Squares of differential operators for a quartic dispersion

(a) On the line, with p = −i d/dx, let H = p⁴ − 4p² + 4x⁴ + 4x². Enclose E₀, the infimum of ⟨H⟩.
(b) As in (a), with H = p⁴ − 4p² + 6x⁴ + 4x².

Bounds are rounded outwards (lower ones down, upper ones up). Gaps and percentages come from the rounded numbers as printed.

(a) H is real, so take ψ real. Products are reduced by parts: ∫fψψ′ = −½∫f′ψ², ∫fψ′ψ″ = −½∫f′ψ′² and ∫fψψ″ = ∫(½f″ψ² − fψ′²).

The squares
  ‖ψ″ + (13/6)ψ‖² = ⟨p⁴ − (13/3)p² + 169/36⟩
  4‖x²ψ − (1/12)ψ‖² = ⟨4x⁴ − (2/3)x² + 1/36⟩
  (1/3)‖ψ′ + (7/2)xψ‖² = ⟨(1/3)p² + (49/12)x² − 7/6⟩
  (7/12)‖xψ‖² = ⟨(7/12)x²⟩
add up to ⟨H + 32/9⟩, so E₀ ≥ −32/9 > −3.56.

Mixing xψ′ into the squares does better:
  ‖ψ″ + 2x²ψ + 2xψ′ + 2ψ‖² = ⟨p⁴ − 6p² + 4x⁴ − 4x² + 4⟩
  2‖ψ′ + 2xψ‖² = ⟨2p² + 8x² − 4⟩
These add up to ⟨H⟩, so E₀ ≥ 0.

The state e^(−x²) has ⟨p⁴⟩ = 3, ⟨p²⟩ = 1, ⟨x⁴⟩ = 3/16 and ⟨x²⟩ = 1/4, so E₀ ≤ 3 − 4 + 3/4 + 1 = 3/4 = 0.75.

The state (1 − x²/3)e^(−2x²/3) has ⟨p⁴⟩ = 524/153, ⟨p²⟩ = 58/51, ⟨x⁴⟩ = 171/1088 and ⟨x²⟩ = 31/136, so E₀ ≤ 524/153 − 232/51 + 171/272 + 31/34 = 1019/2448 < 0.42.

So 0.00 ≤ E₀ ≤ 0.42, a gap of 9.7% of the height above the least value of H's Weyl symbol (4.33). Numerically (uncertified) E₀ ≈ 0.332. On the same scale the lower bounds −3.56 and 0.00 miss it by 90% and 7.7%, and the upper bounds 0.75 and 0.42 by 9.7% and 2.0%.

(b) The squares
  ‖ψ″ + (11/5)ψ‖² = ⟨p⁴ − (22/5)p² + 121/25⟩
  6‖x²ψ − (1/10)ψ‖² = ⟨6x⁴ − (6/5)x² + 3/50⟩
  (2/5)‖ψ′ + (7/2)xψ‖² = ⟨(2/5)p² + (49/10)x² − 7/5⟩
  (3/10)‖xψ‖² = ⟨(3/10)x²⟩
add up to ⟨H + 7/2⟩, so E₀ ≥ −7/2 = −3.5.

Mixing xψ′ into the squares does better:
  ‖ψ″ + (39/16)x²ψ + (35/16)xψ′ + (15/8)ψ‖² = ⟨p⁴ − (23/256)px²p − (95/16)p² + (1521/256)x⁴ − (1755/256)x² + 549/128⟩
  (15/256)‖x²ψ + (11/15)xψ′ − (6/5)ψ‖² = ⟨(121/3840)px²p + (15/256)x⁴ − (69/256)x² + 87/640⟩
  (7/120)‖xψ′ + (3/14)ψ‖² = ⟨(7/120)px²p − 11/1120⟩
  (31/16)‖ψ′ + (74/31)xψ‖² = ⟨(31/16)p² + (1369/124)x² − 37/8⟩
  (21/248)‖xψ‖² = ⟨(21/248)x²⟩
These add up to ⟨H − 47/224⟩, so E₀ ≥ 47/224 > 0.20.

The state e^(−x²) has ⟨p⁴⟩ = 3, ⟨p²⟩ = 1, ⟨x⁴⟩ = 3/16 and ⟨x²⟩ = 1/4, so E₀ ≤ 3 − 4 + 9/8 + 1 = 9/8 < 1.13.

The state (1 − x²/3)e^(−2x²/3) has ⟨p⁴⟩ = 524/153, ⟨p²⟩ = 58/51, ⟨x⁴⟩ = 171/1088 and ⟨x²⟩ = 31/136, so E₀ ≤ 524/153 − 232/51 + 513/544 + 31/34 = 3577/4896 < 0.74.

So 0.20 ≤ E₀ ≤ 0.74, a gap of 12% of the height above the least value of H's Weyl symbol (4.63). Numerically (uncertified) E₀ ≈ 0.630. On the same scale the lower bounds −3.50 and 0.20 miss it by 89% and 9.3%, and the upper bounds 1.13 and 0.74 by 11% and 2.4%.